18 particles with the Coulomb repulsion 1/r in a periodic 3D cell

18 identical classical particles lie in a periodic cell of volume 18, which is the primitive cell of a bcc lattice. They and their images interact by v(r) = 1/r, in a uniform neutralizing background. Enclose e₀, the least value of the energy per particle e.

Bounds are rounded outwards (lower ones down, upper ones up). Gaps come from the printed bounds.

The edges are 2.86, 2.86, 2.86, and the wave exp(2πik·x) with indices (n₁ n₂ n₃) has k² = q/5.451, where q = n₁² + n₂² + n₃² + n₁n₂ + n₁n₃ + n₂n₃. Take Ewald's split v = s + w with s = erfc(√π r)/r, and let a hat denote the Fourier transform. Then e = b + ½ Σ s(r) + ½ Σ m ŵ(k). The first sum is over a particle's partners and images, averaged over particles, and the second over k ≠ 0, with m = |Σ exp(2πik·x)|²/324. The constant is b = [−ŝ(0) − w(0)]/2 = −1.5. Both sums are nonnegative, and a particle's own images give 1.07×10⁻¹², so e₀ ≥ −1.5000.

A Bravais lattice fits if its reciprocal basis has integer indices with determinant ±18. The best found are:
basis | q | first three r (partners) | ½ Σ s | ½ Σ m ŵ | e, at most
(2 −1 −2) (1 0 2) (1 −3 2) | 5, 7, 7 | 0.984 (2), 1.081 (2), 1.101 (2) | 0.03172 | 0.03623 | −1.4320
(1 2 −2) (3 −1 −1) (1 0 2) | 5, 6, 7 | 0.935 (2), 1.085 (2), 1.131 (2) | 0.0357 | 0.0393 | −1.4250
(1 −2 2) (2 −1 −2) (2 2 −2) | 5, 5, 8 | 0.913 (2), 1.101 (4), 1.199 (4) | 0.0397 | 0.0449 | −1.4154
(1 −1 −2) (1 2 −2) (3 −2 0) | 5, 5, 7 | 0.913 (2), 1.05 (2), 1.085 (2) | 0.04123 | 0.04613 | −1.4126
The best of 304 numerical descents is lower by 0.0021. A particle's nearest partners average 0.44 at 1.01, 0.89 at 1.02, 2.22 at 1.04–1.05, 0.22 at 1.06, 2.67 at 1.09–1.12 and 2.22 at 1.14–1.17, and its verified energy gives e₀ ≤ −1.4341.

Following Delsarte and Yudin, move a function g(x) = Σ g_k cos(2πk·x)/18 from the first sum to the second. Both stay nonnegative if g lies below s summed over images and g_k ≥ −ŵ(k), and the bound rises by [g₀ − g(0)]/2. Linear programs find g, and Taylor bounds on boxes prove the inequality. Gaps are relative to the 0.0659 between b and the upper bound. Unused waves have g_k = 0, so their ½ Σ m ŵ is dropped, which is listed for the best trial on the same scale. The relaxed (dual) optimum can give an unused wave an impossible m ≤ −0.002, and the first with k² < 5.5 is named.
q up to | waves | lower bound | gap | dropped | violated | seconds
1 | 12 | −1.4973 | 96% | 53% | m(1 1 −1) = −0.67 | 0.08
3 | 42 | −1.4802 | 70% | 50% | m(2 0 0) = −0.22 | 0.1
6 | 86 | −1.4726 | 58% | 21% | m(3 0 0) = −0.034 | 0.1
13 | 320 | −1.4463 | 19% | under 0.1% | m(4 1 −2) = −0.020 | 0.3
19 | 530 | −1.4452 | 17% | under 0.1% | m(4 2 −2) = −0.013 | 0.7
26 | 790 | −1.4452 | 17% | under 0.1% | m(6 −1 −1) = −0.037 | 0.8
So −1.4452 ≤ e₀ ≤ −1.4341.

Some waves of the best certificate, with m averaged over those related by symmetry (uncertified; 0 means zero within the solvers' tolerance):
indices | number | q | k | ŵ | ŵ + g_k | m, relaxed | m, trial
(1 0 0) | 12 | 1 | 0.428 | 0.975 | 0.958 | 0 | 7×10⁻⁵
(1 1 −1) | 6 | 2 | 0.606 | 0.274 | 0.250 | 0 | 7×10⁻⁶
(2 0 −1) | 24 | 3 | 0.742 | 0.103 | 0.0729 | 0 | 0.0019
(2 0 0) | 12 | 4 | 0.857 | 0.0433 | 0.0182 | 0 | 0.0090
(2 1 −1) | 24 | 5 | 0.958 | 0.0195 | 0.00082 | 0 | 0.015
(3 −1 −1) | 8 | 6 | 1.049 | 0.00911 | 0 | 0.23 | 0.36
(3 0 −1) | 48 | 7 | 1.133 | 0.00439 | 0 | 0.16 | 0.098
(2 2 −2) | 6 | 8 | 1.211 | 0.00216 | 0 | 0.46 | 0.29
(3 0 0) | 12 | 9 | 1.285 | 0.00108 | 0.00070 | 0 | 0.018
(3 1 −2) | 24 | 9 | 1.285 | 0.00108 | 0 | 0.024 | 0.079
Over all waves, and from unrounded values, the trial's ½ Σ (ŵ + g_k) m is 42% of the gap, with 15% from (2 0 −1), and its pairs' s − g is the rest.

The infinite bcc crystal has e = −1.4442. That lies within the enclosure, so no frustration is proved.